Stark shift of 1-methylcyclobutene at 60 kV/cm

Treat 1-methylcyclobutene (SMILES CC1=CCC1) as a rigid rotor with principal axes a, b and c, ignoring nuclear spin. Its calculated dipole (B3LYP/def2-SVPD) is 0.35 D along the a axis and 0.19 D along the b axis. With no angular momentum about the field, a state is a function of the field's direction n = (x, y, z) in the frame (a, b, c). In GHz, with its rounded rotational constants, a coupling of 0.5034 per D·kV/cm and L = −i n×∇ on the unit sphere,

H = 11.7 L_x² + 4.2 L_y² + 3.28 L_z² − 10.6x − 5.7y.

Bound its lowest eigenvalue E, and how well 60 kV/cm orients the dipole. All claims are about this model, not about experiment.

Bounds, including derived ones and any figure marked "at least", are rounded outwards (lower ones down, upper ones up), and the field term's minimum is rounded down. Gaps and percentages come from the printed bounds.

The field term alone gives E ≥ −12.0354. To use the kinetic energy, take Barta's bound E ≥ min Hψ/ψ with ψ = exp(k·n). The linear part of this local energy is (7.48k_x − 10.6)x + (14.98k_y − 5.7)y, when k_z = 0, and the rest is −11.7(n×k)_x² − 4.2(n×k)_y² − 3.28(n×k)_z². Cancelling the linear part, with k ≈ (1.42, 0.381, 0), proves E ≥ −10.13. The better choice k = (0.83, 0.27, 0) has

Hψ/ψ ≈ −4.392x − 1.655y − 0.239x² + 1.47xy − 2.26y² − 3.746z².

Add 3.747(x² + y² + z² − 1), which is zero, and complete the squares:

3.508(x + 0.2095y − 0.626)² + 1.333(y − 0.2757)² + 0.00069z² − 5.223.

Done in exact fractions, this gives E ≥ −5.23.

From above, k = (1.05, 0.32, 0) has |⟨n⟩| = coth 2|k| − 1/(2|k|) = 0.569588, with |k| = 1.09768, and energy (0.569588/1.09768)(3.74·1.05² + 7.49·0.32² − 10.6·1.05 − 5.7·0.32). Hence E ≤ −4.184.

For a convergent ladder, keep the spherical harmonics up to J, and within the rest replace the field term by its minimum, about −12.0354. That lowers H and leaves only shell J + 1 coupled; higher shells lie above 3.28(J + 2)(J + 3) − 12.0354. At J = 0 the coupled levels solve E = −10.6²/[3(−4.56 − E)] − 5.7²/[3(2.94 − E)], the rest of shell 1 lies at 3.86, and the bound is the least of all these.

J | lower | Ritz (upper) | gap/|E| | time
0 | −9.2 | 0 | 218% | 4 ms
1 | −4.49 | −3.87 | 15% | 4 ms
2 | −4.225 | −4.212 | 0.31% | 5 ms
3 | −4.221421 | −4.221335 | 0.0020% | 7 ms
4 | −4.2214089 | −4.2214085 | 9.5×10⁻⁶% | 6 ms

So the exponentials miss E by 24% from below and 0.89% from above, and the ladder passes them at J = 1 and J = 2. Second-order perturbation theory, −(10.6²/7.48 + 5.7²/14.98)/3 = −5.73, is too low by at least 1.5. Harmonic libration about the field, with quanta 8.885 and 11.90, gives half their sum less 12.0354, or −1.643, too high by at least 2.5. Taken alone, the dipole along a gives [−3.7314, −3.7313] and the dipole along b gives [−0.70061, −0.70060]; their sum is too low by at least 0.21.

E is concave in the field, and its slope against the relative field is −√(10.6² + 5.7²)⟨cos⟩, for the angle between dipole and field. At 59.4 and 60.6 kV/cm it is at least −4.15382 and −4.28928, against at most −4.2214 midway. So (−4.15382 + 4.2214)/0.01 ≤ √(10.6² + 5.7²)⟨cos⟩ ≤ (−4.2214 + 4.28928)/0.01, and for 1-methylcyclobutene ⟨cos⟩ lies in [0.5615, 0.5641]. The last Ritz state has ⟨n⟩ = (0.547, 0.17, 0), uncertified, for a dipole along (0.881, 0.474, 0). The next eigenvalue of this H, 7.48 above E without a field, lies in [8.387333, 8.387344] by the last row's matrices, which is 12.6087 to 12.6088 above it.

Gaps and ratios use the printed bounds unless stated. Intermediate decimals and uncertified values are each rounded from full precision. The comparisons with E use the table's best bounds, which are tighter than the worked exponentials'.